Carrying a lower bound's operators from one geometry to the next: 9 electrons in 6 orbitals of Cu(CO)F⁺ with its C–O bond stretched to 1.35 Å

Cu(CO)F⁺, bent to 120°, with its C–O bond stretched from 1.15 to 1.35 Å. It lies in the xy plane. We keep 9 electrons in 6 localized ROHF/def2-SVP orbitals of the doublet, and freeze the other 42. Filled in the mean field: 1 = σ(C–O), 2 = p(F), 3 = π(C–O), 4 = πz(C–O). Half filled: 5 = d(Cu). Empty: 6 = σ*(C–O).

Let a_p and b_p remove an up and a down electron from orbital p, and E_pq = a_p†a_q + b_p†b_q. Then H = Σ h_pq E_pq + ½ Σ (pq|rs) (E_pq E_rs − δ_qr E_ps) is defined by these rounded integrals, with h_pq = h_qp and (pq|rs) = (qp|rs) = (rs|pq). Any others are set to zero. That can drop small repulsion integrals. With that and the rounding, this H is only a model of the active space. Energies are in millihartree.
h11 = −5137, h22 = −2852, h33 = −4189, h44 = −4188, h55 = −3030, h66 = −3810, h12 = −11, h13 = 6, h15 = 56, h16 = 398, h23 = −2, h25 = −117, h26 = 8, h35 = 39, h36 = 3, h56 = −93
(11|11) = 854, (11|22) = 150, (11|33) = 621, (11|44) = 621, (11|55) = 215, (11|66) = 735, (22|22) = 792, (22|33) = 143, (22|44) = 142, (22|55) = 380, (22|66) = 159, (33|33) = 607, (33|44) = 557, (33|55) = 198, (33|66) = 575, (44|44) = 608, (44|55) = 198, (44|66) = 575, (55|55) = 1002, (55|66) = 238, (66|66) = 693
(13|13) = 66, (14|14) = 66, (15|15) = 2, (16|16) = 185, (25|25) = 49, (34|34) = 25, (35|35) = 2, (36|36) = 32, (46|46) = 32, (56|56) = 3
(11|12) = 3, (11|15) = −25, (11|16) = −82, (11|25) = 13, (11|26) = −4, (11|35) = −13, (11|56) = 25, (22|13) = −4, (22|15) = 7, (22|16) = 15, (22|23) = 3, (22|25) = −86, (22|26) = 15, (22|35) = 3, (22|56) = −13, (33|12) = 2, (33|15) = −17, (33|16) = −101, (33|25) = 11, (33|26) = −3, (33|35) = −15, (33|56) = 21, (44|12) = 2, (44|15) = −17, (44|16) = −101, (44|25) = 11, (44|26) = −3, (44|35) = −13, (44|56) = 21, (55|12) = 2, (55|15) = 23, (55|16) = 32, (55|23) = 2, (55|25) = 133, (55|26) = −7, (55|35) = 18, (55|56) = −34, (66|12) = 2, (66|15) = −18, (66|16) = −50, (66|25) = 16, (66|26) = −3, (66|35) = −10, (66|56) = 21
(13|15) = −2, (13|36) = −13, (14|46) = −13, (15|16) = 11, (15|25) = 4, (15|56) = −2, (16|23) = −3, (16|25) = 4, (16|35) = 8, (16|56) = −10, (25|26) = −5, (25|35) = 3, (25|56) = −5, (35|36) = 3, (35|56) = −2, (45|46) = 3

E₀ is the lowest energy of this finite-basis H for 9 electrons with total spin 1/2. ⟨H⟩ is linear in the moments γ_pq = ⟨E_pq⟩ and Γ(pq|rs) = ⟨E_pq E_rs⟩ − δ_qr γ_ps, the spin-free one- and two-electron reduced density matrices (RDMs). As H is real, we can take the state to be real, with γ_pq = γ_qp and Γ(pq|rs) = Γ(rs|pq) = Γ(qp|sr). Minimizing ⟨H⟩ over all values of the moments that meet a chosen set of necessary conditions is a semidefinite program, and gives a lower bound (the variational 2-RDM method, or bootstrap).

Our operators are the excitations E_pq, the triplet excitations M_pq = √6 b_p†a_q, the singlet pairs S_pq = b_q a_p + b_p a_q, the triplet pairs T_pq = √6 a_q a_p, the hole pairs S† and T†, and c_p = √2 a_p and c†. The square roots only clear fractions. Averaging a state over all directions of its spin leaves γ and Γ unchanged, so we always do so, for trial states too. Then γ and Γ determine the averages of our operators' products. Normal ordering gives
⟨E_pq†E_rs⟩ = δ_pr γ_qs + Γ(qp|rs)
⟨M_pq†M_rs⟩ = 3δ_pr γ_qs − Γ(qp|rs) − 2Γ(qs|rp)
⟨T_pq†T_rs⟩ = Γ(pr|qs) − Γ(ps|qr)
For holes, add 2δ_pq w_rs + 2δ_rs w_pq − δ_ps w_rq − δ_rq w_ps to each Γ(pq|rs), where w = δ − γ.

The N-representability conditions that we impose are:
- Sum rules, two for the number of electrons and one for the total spin: Σ γ_pp = 9, Σ_r Γ(pq|rr) = 8γ_pq and Σ Γ(pq|qp) = −24.
- Box bounds: 0 ≤ γ_pp ≤ 2, 0 ≤ Γ(pp|qq) ≤ 4, and any other γ is within ±1 and Γ within ±2.
- ⟨A†A⟩ ≥ 0 for each single operator A above.
- The square O†O has ⟨O†O⟩ ≥ 0 for every real combination O of the operators in a chosen basis, so that their moment matrix ⟨A†B⟩ is positive semidefinite. It has a block for each type of operator, and the constant 1 counts as type E. Complete blocks give the P (S, T), Q (S†, T†) and G (E, M) conditions.

This H is small enough to diagonalize, so we do that first. To make a trial state, we take the main kets of the exact lowest state, and optimize and round their amplitudes. This trial state, which we don't normalize, gives an upper bound. In its kets, pq creates the singlet pair a_p†b_q† + a_q†b_p†, pp creates a_p†b_p†, and a lone p creates a_p†.
ψ = 200|11 22 33 44 5⟩ − 15|22 33 44 66 5⟩ − 4|11 22 33 66 5⟩ − 4|11 22 44 66 5⟩ + |16 22 44 55 3⟩ + |22 33 44 55 6⟩
Its energy is U ≈ −22365.748, and its correlation energy, counted from its first ket, is 15.7. The orbitals hold 1.99, 2.00, 2.00, 2.00, 1.00 and 0.01 electrons. By the gap we mean U minus the lower bound, and by a gain or loss a rise or fall of the lower bound. We also solve with complete blocks beforehand, and use that bound and E₀ to judge our progress and decide when to stop.

We start from the 98 operators that come nearest to annihilating ψ, and add 2 by a quick search that, after each solve, takes the candidate with the highest estimated gain per operator. That gives this basis:
Complete blocks: S†
Block E: all but the constant, E11, E22, E33, E44, E51, E52, E53, E54, E55, E61, E62, E63, E64 and E65
Block M: all but M51, M52, M53, M54, M55, M61, M62, M63, M64 and M65
Block S: S16, S26, S36, S46, S55, S56, S66
Block T: T16, T26, T36, T46, T56
Block T†: all but T56†
Block c: c6
Block c†: all but c5† and c6†
The bound is then −22415.7.

At each step we look for single operators or small groups that would rule out the current minimizer, and shortlist them, mainly by cheap estimates that use ψ. We try each candidate by solving again, and keep the one that raises the bound most per operator. Those that we show or work through are picked afterwards: the winner, and a sample that favours large gains and violations. Choices are made before rounding, and ties or very near ties are broken arbitrarily. Gains, losses and computed bounds follow from the rounded gaps, so a very small gain or loss shows as zero. Moments, matrix entries, weights and other diagnostics are each rounded from unrounded values, so they can disagree in the last digits, or show as zero when small. Numbers are computed in floating point unless they are called proved. Proved bounds are rounded outwards, and the windows between them come from the printed numbers, as do percentages. By the minimizer we mean the optimal moments, taken near their analytic centre if they aren't unique.

In tables, O combines the new operators, and perhaps some already in the basis, so that its square has a negative average at the minimizer.

Steps 1 and 2, showing only what we keep:
step | gap | add | O | ⟨O†O⟩ | in ψ | gain
1 | 50.0 | E61 | E25 + 0.6 E61 | −1.7 | 0.72 | 47.9
2 | 2.103 | S11 | S66 − 0.5 S16 + 0.1 S11 | −0.014 | 0.0061 | 0.491

The dual solution is a certificate: it writes ⟨H⟩ as the bound plus nonnegative terms, such as weighted squares. A term's slack is its value in ψ, so the slacks add up to the gap and show where the bound, or ψ, falls short. In a tight certificate, an operator's square can therefore have a large weight only if the operator nearly annihilates ψ. A certificate's split into squares isn't unique, so squares that we quote in different places can come from different splits. If a square averages to −v at the minimizer, forcing it up to zero should raise the bound by about kv²/2, where k is its stiffness. A new operator often gains more than that, since it allows other squares too. One extra solve gives the stiffness of every square: 1/k = gᵀ(∇²Φ)⁻¹g, where g is the gradient of that average with respect to the independent moments, and Φ = −μ Σ log det is the interior-point solver's barrier, summed over the blocks and scalar inequalities, at the central path's point with μ = gap/200.

Step 3. The gap is 1.612. We try 27 candidates, and show 9.
Slack in each block or other part of the certificate, leaving out any that rounds to zero: E 0.36, M 0.24, S 0.24, S† 0.59, T† 0.18.
(a) The minimizer has Γ(15|36) = 0.06 (0.00 in ψ; coefficient 0 in ⟨H⟩) and Γ(11|66) = 0.007 (0.003 in ψ). For A = M16, B = M35 and C = M61,
⟨A†A⟩ = 3γ66 − 2Γ(11|66) − Γ(16|61) = 0.0357
⟨A†B⟩ = −2Γ(13|56) − Γ(16|53) = 0.0010, ⟨B†B⟩ = 3γ55 − 2Γ(33|55) − Γ(35|53) = 0.006
⟨A†C⟩ = −3Γ(16|16) = 0.458, ⟨B†C⟩ = −2Γ(15|36) − Γ(16|35) = −0.055, ⟨C†C⟩ = 3γ11 − 2Γ(11|66) − Γ(16|61) = 5.95
So O = A − 0.6B − 0.08C has ⟨O†O⟩ = −0.0038, against 0.00071 in ψ.
Adding M61 would give the enlarged matrix the lowest eigenvalue −0.0058, whose eigenvector's square has stiffness 6000, which suggests a gain of 0.10. It gains 0.185.
(b) The minimizer has Γ(16|35) = −0.07 (−0.01 in ψ; coefficient 16 in ⟨H⟩, counting every term with this moment) and Γ(15|36) = 0.06 (0.00 in ψ; coefficient 0 in ⟨H⟩). For A = T13† and B = T56†,
⟨A†A⟩ = 6 − 3γ11 − 3γ33 + Γ(11|33) − Γ(13|31) = 0.0004
⟨A†B⟩ = Γ(15|36) − Γ(16|35) = 0.131, ⟨B†B⟩ = 6 − 3γ55 − 3γ66 + Γ(55|66) − Γ(56|65) = 2.97
So O = A − 0.04B has ⟨O†O⟩ = −0.0053, against 0.0037 in ψ.
Adding T56† would give eigenvalue −0.0085 and stiffness 2800, so we expect 0.10. It gains 0.346.
(c) The minimizer has Γ(16|35) = −0.07 (−0.01 in ψ; coefficient 16 in ⟨H⟩). For A = E16, B = E61 and C = E53,
⟨A†A⟩ = γ66 + Γ(16|61) = 0.0120
⟨A†B⟩ = Γ(16|16) = −0.153, ⟨B†B⟩ = γ11 + Γ(16|61) = 1.98
⟨A†C⟩ = Γ(16|35) = −0.069, ⟨B†C⟩ = Γ(16|53) = 0.00, ⟨C†C⟩ = γ33 + Γ(35|53) = 1.00
So O = A + 0.08B + 0.07C has ⟨O†O⟩ = −0.0046, against 0.0037 in ψ.
Adding E53 would give eigenvalue −0.0054 and stiffness 2700, so we expect 0.039. It gains 0.367.
Gains from other candidates: E51 → 0.131; E63 → 0.053; M64 → 0.021; S15, S33 and S44 → 0.442; S33 → 0.184; S35 → 0.011.
We keep E53, which moves an electron from π(C–O) to d(Cu).

Step 4. The gap is 1.245. We try 30 candidates, and show 10.
Terms with most slack, taking at most one from each block: the square of S25† − 0.88 S11† + 0.44 S55† + 0.41 S15† + … with weight 83 has 0.33; the square of S66 − 0.79 S16 + 0.39 S56 + 0.08 S11 + … with weight 37 has 0.20.
add | lowest eigenvector of the enlarged matrix | eigenvalue −v | eigenvector's square in ψ | k | kv²/2 | gain
E11, E52, E55 | 0.6 E16 + 0.6 E55 − 0.3 E56 − 0.3 E66 + … | −0.0029 | 0.0018 | 27000 | 0.11 | 0.367
E11, E55 | 0.6 E55 + 0.5 E16 − 0.3 E66 − 0.3 E11 + … | −0.0021 | 0.00073 | 66000 | 0.15 | 0.280
E52 | 0.9 E16 + 0.2 E32 − 0.2 E21 + 0.03 E52 + … | −0.00086 | 0.0014 | 57000 | 0.021 | 0.073
E63 | 0.9 E36 − 0.2 E21 + 0.2 E25 + 0.03 E63 + … | −0.00054 | 0.00033 | 60000 | 0.009 | 0.027
E64 | E46 − 0.2 E45 + 0.2 E41 + 0.03 E64 + … | −0.00054 | 0.00010 | 100000 | 0.015 | 0.031
M55, M61 | 0.8 M16 − 0.4 M25 + 0.3 M66 + 0.2 M26 + … | −0.0066 | 0.0049 | 2400 | 0.052 | 0.186
M61 | 0.7 M16 − 0.5 M25 + 0.3 M66 − 0.06 M61 + … | −0.0035 | 0.0011 | 4500 | 0.028 | 0.084
S33, S44 | 0.9 S66 − 0.3 S16 + 0.2 S56 + 0.08 S55 + … | −0.0048 | 0.0010 | 23000 | 0.26 | 0.302
S44 | 0.9 S66 − 0.4 S16 + 0.2 S56 + 0.024 S44 + … | −0.0020 | 0.0021 | 58000 | 0.12 | 0.106
T56† | 0.7 T12† + 0.6 T25† − 0.3 T36† − 0.03 T56† + … | −0.0026 | 0.0034 | 12000 | 0.041 | 0.134
We keep S33 and S44. The new certificate has S44 in the square of S66 − 0.35 S16 + 0.16 S56 + 0.022 S44 + …, with weight 98, and its cross terms with S44 supply 8.6 of the coefficient 32 of Γ(46|46) in ⟨H⟩.

With 5 operators added, the gap is 0.943. We stop here, and accept this gap against the 0.359 that complete blocks would leave. We try removing each operator in turn, and drop 38 that add little. We keep these, with a gap of 1.018:
Complete blocks: S†
Block E: E13, E15, E16, E21, E23, E25, E31, E32, E35, E36, E53, E56, E61, E66
Block M: M11, M13, M15, M16, M21, M23, M26, M31, M35, M36, M56, M66
Block S: S11, S16, S33, S44, S55, S56, S66
Block T†: all but T23† and T56†

The sum-of-squares certificate for the conditions that we chose, rounded to rational numbers and verified in exact arithmetic, proves E₀ ≥ −22366.766. These are some of its main squares:
weight | operator | slack
331 | S11† + 0.21 S36† − 0.14 S16† + 0.14 S33† + … | 0.04
245 | E16 − 0.65 E31 − 0.28 E23 + 0.22 E13 + … | 0.10
109 | S66 − 0.32 S16 + 0.17 S56 + 0.08 S11 + … | 0.06
24 | M31 − 0.5 M35 − 0.47 M21 + 0.4 M23 + … | 0.04
Since S11† puts an electron into the nearly full σ(C–O), it nearly annihilates ψ, and its square averages to only 0.022 there.
Since E16 puts an electron into the nearly full σ(C–O), it nearly annihilates ψ, and its square averages to only 0.011 there.
To see why S66 and S11 go together, note that S66|22 33 44 66 5⟩ = S11|11 22 33 44 5⟩. These kets have amplitudes −15 and 200 in ψ, so they cancel in S66 + 0.075 S11. Its square averages to 0.0032 in ψ, against 0.026 for S66 alone.

With the trial state, we have proved −22366.766 ≤ E₀ ≤ −22365.747, a window of 1.019, or 6.5% of ψ's correlation energy. Our earlier diagonalization gave E₀ ≈ −22366.026, so the lower bound is off by 0.740 and the upper by 0.279.

The next geometry: 9 electrons in 6 orbitals of Cu(CO)F⁺ with its C–O bond stretched to 1.60 Å. We number each geometry's orbitals to match the last as well as we can, by their names, integrals and mean-field density, and carry each operator over by those numbers. H now has these integrals:
h11 = −4376, h22 = −2821, h33 = −3977, h44 = −3976, h55 = −2979, h66 = −3792, h12 = −12, h13 = −3, h15 = 51, h16 = 409, h23 = −2, h25 = −110, h26 = 10, h35 = 36, h36 = 1, h56 = −103
(11|11) = 690, (11|22) = 150, (11|33) = 538, (11|44) = 538, (11|55) = 219, (11|66) = 646, (22|22) = 790, (22|33) = 134, (22|44) = 133, (22|55) = 379, (22|66) = 149, (33|33) = 619, (33|44) = 566, (33|55) = 183, (33|66) = 562, (44|44) = 620, (44|55) = 182, (44|66) = 562, (55|55) = 996, (55|66) = 220, (66|66) = 658
(13|13) = 39, (14|14) = 39, (15|15) = 5, (16|16) = 195, (25|25) = 49, (34|34) = 27, (35|35) = 2, (36|36) = 28, (46|46) = 28, (56|56) = 5
(11|12) = 3, (11|15) = −26, (11|16) = −23, (11|23) = −2, (11|25) = 13, (11|26) = −4, (11|35) = −9, (11|36) = −3, (11|56) = 22, (22|13) = −3, (22|15) = 13, (22|16) = 21, (22|23) = 4, (22|25) = −86, (22|26) = 15, (22|35) = 3, (22|56) = −15, (33|12) = 2, (33|13) = 4, (33|15) = −25, (33|16) = −125, (33|25) = 9, (33|26) = −4, (33|35) = −16, (33|56) = 26, (44|12) = 2, (44|13) = 3, (44|15) = −25, (44|16) = −125, (44|25) = 9, (44|26) = −4, (44|35) = −14, (44|56) = 26, (55|12) = 5, (55|15) = 47, (55|16) = 42, (55|23) = 2, (55|25) = 132, (55|26) = −7, (55|35) = 18, (55|56) = −39, (66|12) = 2, (66|15) = −26, (66|16) = −67, (66|25) = 14, (66|26) = −4, (66|35) = −11, (66|56) = 24
(13|16) = −5, (13|36) = −14, (13|56) = 2, (14|46) = −14, (15|16) = 13, (15|25) = 7, (15|35) = 2, (15|56) = −4, (16|23) = −3, (16|25) = 5, (16|35) = 9, (16|56) = −16, (25|26) = −5, (25|35) = 3, (25|56) = −5, (35|36) = 2, (35|56) = −2, (45|46) = 2

As before, we first diagonalize H, solve with complete blocks, and make a trial state:
ψ = 100|11 22 33 44 5⟩ − 14|22 33 44 66 5⟩ − 3|11 22 33 66 5⟩ − 3|11 22 44 66 5⟩ − 2|22 33 44 66 1⟩ + |22 33 44 55 6⟩
Its energy is U ≈ −20693.185, and its correlation energy, counted from its first ket, is 29. The orbitals hold 1.96, 2.00, 2.00, 2.00, 1.00 and 0.04 electrons.

With the same 67 operators, the bound is −20697.63 and the gap is 4.44. This is what removing some of them would lose, for the last H and for this one:
operator | loss before | loss now
E16 | 1.339 | 8.21
E53 | 0.289 | 2.61
M11 | 1.001 | 3.09
M35 | 0.025 | 0.18
S33 | 0.228 | 0.57
S13† | 0.284 | 147.1
S25† | 896 | 895
S34† | 0.187 | 0.68

Step 1. The gap is 4.44. We try 31 candidates, and show 10.
Terms with most slack: the square of S11† − 0.72 S15† − 0.42 S25† + 0.36 S16† + … with weight 36 has 1.2; the square of M11 − 0.89 M21 − 0.47 M56 − 0.37 M16 + … with weight 24 has 0.7; the square of E16 + 0.24 E23 + 0.15 E61 − 0.14 E66 + … with weight 103 has 0.7.
(a) The minimizer has Γ(35|56) = 0.20 (0.00 in ψ; coefficient −4 in ⟨H⟩) and Γ(16|61) = −0.05 (0.00 in ψ; coefficient 195 in ⟨H⟩). For A = E35, B = E16, C = E65 and D = E61,
⟨A†A⟩ = γ55 + Γ(35|53) = 0.037
⟨A†B⟩ = Γ(16|53) = 0.001, ⟨B†B⟩ = γ66 + Γ(16|61) = 0.043
⟨A†C⟩ = Γ(35|56) = 0.203, ⟨B†C⟩ = Γ(16|56) = 0.077, ⟨C†C⟩ = γ55 + Γ(56|65) = 1.02
⟨A†D⟩ = Γ(16|35) = −0.044, ⟨B†D⟩ = Γ(16|16) = −0.270, ⟨C†D⟩ = γ15 + Γ(16|65) = 0.01, ⟨D†D⟩ = γ11 + Γ(16|61) = 1.90
So O = A + 0.9B − 0.3C + 0.2D has ⟨O†O⟩ = −0.038, against 0.090 in ψ.
Adding E65 would give eigenvalue −0.035 and stiffness 650, so we expect 0.40. It gains 1.39.
(b) The minimizer has Γ(26|33) = 0.11 (0.00 in ψ; coefficient −8 in ⟨H⟩) and Γ(23|36) = −0.07 (0.00 in ψ; coefficient 0 in ⟨H⟩). For A = T23† and B = T36†,
⟨A†A⟩ = 6 − 3γ22 − 3γ33 + Γ(22|33) − Γ(23|32) = 0
⟨A†B⟩ = 3γ26 + Γ(23|36) − Γ(26|33) = −0.041, ⟨B†B⟩ = 6 − 3γ33 − 3γ66 + Γ(33|66) − Γ(36|63) = 0.03
So O = A + 0.7B has ⟨O†O⟩ = −0.043, against 0 in ψ.
Adding T23† would give eigenvalue −0.043 and stiffness 82, so we expect 0.08. It gains 0.17.
Gains from other candidates: E26, E33 and E55 → 1.96; M25 → 0.09; M55 → 0.41; M55, M61 and M65 → 1.60; M63 → 0.03; S15 → 0.73; S15 and S36 → 0.89; T56† → 0.46.
We keep E65, which moves an electron from d(Cu) to σ*(C–O).

Step 2. The gap is 3.05. We try 31 candidates, and show 10.
Slack by part: E 1.01, M 0.31, S 0.40, S† 0.96, T† 0.37.
(a) The minimizer has Γ(11|25) = 0.05 (0.00 in ψ; coefficient 26 in ⟨H⟩) and Γ(11|15) = 0.023 (0.000 in ψ; coefficient −52 in ⟨H⟩). For A = M11, B = M21 and C = M51,
⟨A†A⟩ = 3γ11 − 3Γ(11|11) = 0.0029
⟨A†B⟩ = −3Γ(11|12) = −0.0010, ⟨B†B⟩ = 3γ11 − 2Γ(11|22) − Γ(12|21) = 0.0042
⟨A†C⟩ = −3Γ(11|15) = −0.070, ⟨B†C⟩ = −2Γ(11|25) − Γ(12|51) = −0.081, ⟨C†C⟩ = 3γ11 − 2Γ(11|55) − Γ(15|51) = 2.92
So O = A + 0.9B + 0.05C has ⟨O†O⟩ = −0.0025, against 0.0085 in ψ.
Adding M51 would give eigenvalue −0.0072 and stiffness 3100, so we expect 0.08. It gains 0.13.
(b) The minimizer has Γ(16|55) = −0.04 (0.00 in ψ; coefficient 84 in ⟨H⟩) and Γ(16|61) = −0.038 (−0.004 in ψ; coefficient 195 in ⟨H⟩). For A = E16, B = E55, C = E11 and D = E61,
⟨A†A⟩ = γ66 + Γ(16|61) = 0.042
⟨A†B⟩ = Γ(16|55) = −0.041, ⟨B†B⟩ = γ55 + Γ(55|55) = 1.035
⟨A†C⟩ = γ16 + Γ(11|16) = −0.018, ⟨B†C⟩ = Γ(11|55) = 1.958, ⟨C†C⟩ = γ11 + Γ(11|11) = 3.92
⟨A†D⟩ = Γ(16|16) = −0.278, ⟨B†D⟩ = Γ(16|55) = −0.041, ⟨C†D⟩ = Γ(11|16) = −0.01, ⟨D†D⟩ = γ11 + Γ(16|61) = 1.92
So O = A + 0.5B − 0.24C + 0.2D has ⟨O†O⟩ = −0.017, against 0.013 in ψ.
Adding E11 and E55 would give eigenvalue −0.032 and stiffness 1700, so we expect 0.87. They gain 0.96, and separately they gain 0.08 and 0.29.
Gains from other candidates: E22 and E55 → 0.87; E33 and E55 → 0.93; E55 → 0.29; M55 and M61 → 0.64; M61 → 0.28; S15 → 0.04; S36 → 0.04; T56† → 0.26.
We keep E11 and E55. The sum E11 + E66 counts the electrons in σ(C–O) and σ*(C–O) together, and that number fluctuates much less than its parts: its variance is 0.0075 in ψ, against 0.076 for E11 alone. The new certificate has E11 in the square of E16 + 0.37 E55 − 0.28 E31 − 0.19 E66 − 0.18 E11 + …, with weight 147.

Step 3. The gap is 2.087. We try 26 candidates, and show 8.
Terms with most slack: the square of S26† + 0.91 S36† − 0.7 S15† − 0.63 S25† + … with weight 23 has 0.8; the square of E16 − 0.92 E21 + 0.67 E55 − 0.66 E31 + … with weight 35 has 0.36.
(a) The minimizer has γ26 = 0.04 (0.00 in ψ; coefficient 20 in ⟨H⟩) and Γ(15|22) = 0.010 (0.005 in ψ; coefficient 26 in ⟨H⟩). For A = T25†, B = T12† and C = T56†,
⟨A†A⟩ = 6 − 3γ22 − 3γ55 + Γ(22|55) − Γ(25|52) = 0.0001
⟨A†B⟩ = 3γ15 + Γ(12|25) − Γ(15|22) = 0.0001, ⟨B†B⟩ = 6 − 3γ11 − 3γ22 + Γ(11|22) − Γ(12|21) = 0.000
⟨A†C⟩ = 3γ26 + Γ(25|56) − Γ(26|55) = 0.094, ⟨B†C⟩ = Γ(15|26) − Γ(16|25) = 0.07, ⟨C†C⟩ = 6 − 3γ55 − 3γ66 + Γ(55|66) − Γ(56|65) = 2.94
So O = A + 0.7B − 0.05C has ⟨O†O⟩ = −0.0067, against 0.0073 in ψ.
Adding T56† would give eigenvalue −0.0071 and stiffness 2400, so we expect 0.060. It gains 0.242.
(b) The minimizer has Γ(15|56) = 0.172 (0.00 in ψ; coefficient −8 in ⟨H⟩), γ11 = 1.96, γ16 = −0.006, γ66 = 0.046, Γ(15|51) = −0.97 and Γ(56|65) = −0.034. For O = E56 − 0.2 E51,
⟨O†O⟩ = [γ66 + Γ(56|65)] + 0.04[γ11 + Γ(15|51)] − 0.4[γ16 + Γ(15|56)] = 0.0120 + 0.0396 − 0.0664 = −0.0148, against 0.061 in ψ.
Adding E51 would give eigenvalue −0.018 and stiffness 170, so we expect 0.028. It gains 0.086.
Gains from other candidates: E52 → 0.086; M25 → 0.022; M55 → 0.069; M55 and M61 → 0.381; S15 → 0.167; T23† → 0.030.
We keep T56†, which puts a triplet pair into d(Cu) and σ*(C–O). The new certificate has T56† in the square of T25† + 0.25 T13† + 0.18 T12† − 0.015 T56† + …, with weight 155, and its cross terms with T56† supply −4.5 of the coefficient −10 of Γ(25|56) in ⟨H⟩.

With 4 operators added, the gap is 1.845. We stop here, and accept this gap against the 0.749 that complete blocks would leave. We try removing each operator in turn, and drop 14 that add little. We keep these, with a gap of 1.960:
Block E: E11, E13, E15, E16, E21, E23, E25, E31, E35, E36, E53, E55, E56, E61, E65, E66
Block M: M11, M15, M26, M56
Block S: S11, S33, S44, S55, S56, S66
Block S†: all but S24† and S34†
Block T†: all but T23†, T24† and T34†

The sum-of-squares certificate for the conditions that we chose, rounded to rational numbers and verified in exact arithmetic, proves E₀ ≥ −20695.146. These are some of its main squares:
weight | operator | slack
326 | E16 + 0.21 E55 + 0.14 E61 + 0.11 E35 + … | 0.21
129 | S11† + 0.18 S16† + 0.15 S66† + 0.13 S33† + … | 0.03
42 | S66 + 0.14 S11 + 0.12 S56 + 0.04 S33 + … | 0.12
22 | E21 − 0.71 E55 + 0.62 E35 + 0.5 E23 + … | 0.12
Note that E16|22 33 44 66 5⟩ = E61|11 22 33 44 5⟩. These kets have amplitudes −14 and 100 in ψ, so they cancel in E16 + 0.14 E61. Its square averages to 0.00049 in ψ, against 0.039 for E16 alone.

With the trial state, we have proved −20695.146 ≤ E₀ ≤ −20693.185, a window of 1.961, or 6.8% of ψ's correlation energy. Our earlier diagonalization gave E₀ ≈ −20693.698, so the lower bound is off by 1.448 and the upper by 0.513.

Here is a summary, with the gap that each H has if we give it the final basis, or complete blocks:
C–O in Å | gap at first | added | dropped | kept | gap then | with the final basis | with complete blocks
1.35 | 50.0 | 5 | 38 | 67 | 1.018 | 0.874 | 0.359
1.6 | 4.44 | 4 | 14 | 57 | 1.960 | 1.960 | 0.749